H in an anisotropic trap: finding a lower bound with a short, complete proof

An electron moves at distance r from a charge 1 fixed at the origin, and at distance ρ from the z axis. A harmonic trap centred on the origin has frequency 0.6 along z and 0.2 across. E is the ground-state energy. In atomic units
  H = −∇²/2 + V, with V = −1/r + ρ²/50 + 9z²/50.
A large variational calculation gives a computed E, which guides the searches but is not used in the proofs. The task is to prove a lower bound without a basis set, and to find an upper bound.

The configurations are 0 ≤ ρ ≤ r, and V = −1/r + 9r²/50 − 4ρ²/25. The lowest state is unique and has no nodes, so it is a function of r and ρ. With Δ = ∇²,
  |∇r|² = 1, |∇ρ|² = 1, ∇r·∇ρ = ρ/r, Δr = 2/r, Δρ = 1/ρ.

The local energy of φ = exp(−S) is
  W = Hφ/φ = V + ΔS/2 − |∇S|²/2.
For any state ψ of this form, integration by parts gives ⟨ψ|H − W|ψ⟩ = ∫|∇ψ − ψ∇φ/φ|²/2 ≥ 0, so E ≥ inf W (Barta's inequality). Here S must be finite inside the region. It may have cusps, but no kink across a surface, which would add a delta function to W. To be checked by hand, the proof must be short, so allow at most 20 terms in the numerator of W minus a constant, as one fraction in r and ρ. Limits are for ε → 0⁺. Proved bounds are rounded outwards.

A beam search adds simple terms to S one at a time, within that limit, with constants sized from the variational calculation. At each step it keeps up to three forms of S, judged by their gap to the computed E and the length of the numerator, and in all it tries about 170. The steps below retrace the start of the winning form, and show in hindsight that all but the last fall short of the final bound. Each new term is compared with others that are picked afterwards, from those that do clearly worse, or from the best few of those that are too long for the search.

Start with S = αr, for which
  W = (α − 1)/r − α²/2 + 9r²/50 − 4ρ²/25.
A search over simple configurations finds one that bounds inf W from above.
  At r = 1, ρ = 1 (perpendicular to the axis), W is W₁ = −α²/2 + α − 49/50.
So inf W ≤ W₁ = −12/25 − (α − 1)²/2. Whatever the coefficients, that is at most −0.48.

Some candidates for a term βf, with all the coefficients optimized (computed):
  f | terms in the numerator | best β | inf W
  r(r² − ρ²)/(1 + r) | 16 | 0.18 | −0.394
  ρ²/(3 + r²) | 21 | −0.14 | −0.448
  (r² − ρ²)/(2 + r) | 16 | 0.14 | −0.441
  ρ² | 5 | no gain (meaning under about 1% of what is left to gain)
  ρ⁴/r² | 9 | −0.017 | −0.465
  ρ³/r | 9 | −0.030 | −0.466
The winning form has f = r(r² − ρ²)/(1 + r), for which Δf = 2(4r² − 3ρ² + 4r³ − 2rρ² + r⁴)/(r(1 + r)³), so that S = αr + βr(r² − ρ²)/(1 + r).
The winning form has two more terms, r² and ρ²/(1 + r), which raise inf W to about −0.363 (computed). But no short proof is found beyond this step, so stop here.
This step's optimum has α ≈ 1.05 and β ≈ 0.182. To leave room to round the coefficients, aim for E ≥ −0.4. The best bound proved along the way is E ≥ −0.376, with S = 101r/100 + 4r(r² − ρ²)/(25(1 + r)) + r²/25, but its proof is not short enough to check by hand.

Round the coefficients to fractions one at a time, optimizing the rest again. Repeat with larger denominators, and keep the shortest proof found. With S = 21r/20 + 7r(r² − ρ²)/(40(1 + r)),
  ∂S/∂r = 21/20 + 7(r² − ρ²)/(40(1 + r)) + 7r²/(20(1 + r)) − 7r(r² − ρ²)/(40(1 + r)²) = 7(6 + 12r + 9r² − ρ² + 2r³)/(40(1 + r)²)
  ∂S/∂ρ = −7rρ/(20(1 + r))
  ΔS = 7(6 + 18r + 22r² − 3ρ² + 10r³ − 2rρ² + r⁴)/(20r(1 + r)³)
Multiply W + 0.4 by D = 3200r(1 + r)⁴, which is positive, one part at a time:
  D(V + 0.4) = −3200 − 11520r − 14080r² − 4544r³ − 512rρ² + 4224r⁴ − 2048r²ρ² + 4736r⁵ − 3072r³ρ² + 2304r⁶ − 2048r⁴ρ² + 576r⁷ − 512r⁵ρ²
  DΔS/2 = 3360 + 13440r + 22400r² − 1680ρ² + 17920r³ − 2800rρ² + 6160r⁴ − 1120r²ρ² + 560r⁵
  D|∇S|²/2 = 49r(6 + 12r + 9r² − ρ² + 2r³)² − 196rρ²(1 + r)(6 + 12r + 9r² − ρ² + 2r³) + 196r³ρ²(1 + r)²
    = 1764r + 7056r² + 12348r³ − 1764rρ² + 11760r⁴ − 4704r²ρ² + 6321r⁵ − 4802r³ρ² + 245rρ⁴ + 1764r⁶ − 1960r⁴ρ² + 196r²ρ⁴ + 196r⁷ − 196r⁵ρ²
  N = D(W + 0.4) = 160 + 156r + 1264r² − 1680ρ² + 1028r³ − 1548rρ² − 1376r⁴ + 1536r²ρ² − 1025r⁵ + 1730r³ρ² − 245rρ⁴ + 540r⁶ − 88r⁴ρ² − 196r²ρ⁴ + 380r⁷ − 316r⁵ρ²
W is lowest near r = 0.76, ρ = 0.76, so try simple squares, including some that are small there, along with factors that can't be negative in any configuration, and choose among them by linear programming:
  N = 2(3 − 2r²)²(73 + 44r)(r² − ρ²) + r(3 − 5ρ²)²(52 + 21r)/3 + 40(2 − 3r²)² + 22r⁵(1 − r)² + (366 + 236r + 6r² + 7r³ + 680rρ² + 371r²ρ²)(r² − ρ²) + r² + 10r⁴ + 2r⁵ + r³ρ² + 5rρ⁴/3 + 125r⁴ρ² + 6r⁷ + 36r⁵ρ²
In the final forms, every term is a product of squares and of factors that are nonnegative in the allowed ranges, so W ≥ −0.4 everywhere, and E ≥ −0.4.

For an upper bound, try ψ = P exp(−S), with S = αr and P a polynomial. With the parameters optimized (computed), a constant polynomial gives −0.3281.
For one more term in it, eight candidates are tried. The best, and a few of those that do clearly worse, would give:
  ρ⁴: −0.3283
  r² − ρ²: −0.3458
  r²: −0.3382
Keep r² − ρ².
The other seven are tried for the next term, and are listed in the same way:
  ρ⁴: −0.3463
  ρ²: −0.3460
  r²: −0.3460
  r: −0.3500
Keep r.

Take S = 3r/2 and P = 5 − (r² − ρ²) + 3r. By the variational principle E ≤ ⟨WP² + |∇P|²/2⟩/⟨P²⟩, where ⟨X⟩ is the mean of X with weight exp(−2S). Here
  W = V + ΔS/2 − |∇S|²/2 = 1/(2r) − 9/8 + 9r²/50 − 4ρ²/25
  P² = 25 + 30r − r² + 10ρ² − 6r³ + 6rρ² + r⁴ − 2r²ρ² + ρ⁴
  |∇P|²/2 = 9/2 − 6r + 6ρ²/r + 2r² − 2ρ²
Averaged over directions, ρ² → 2r²/3, ρ⁴ → 8r⁴/15 and ρ⁶ → 16r⁶/35. The radial integral has the weight r², with r from 0 to ∞. Every integrand is then a polynomial times an exponential, and ∫rⁿ exp(−kr) = n!/kⁿ⁺¹.
With the exact means, ⟨P²⟩ = 59 and ⟨WP² + |∇P|²/2⟩ ≈ −20.629, which proves E ≤ −0.3496.

Together, −0.4 ≤ E ≤ −0.3496, a window of 0.0504.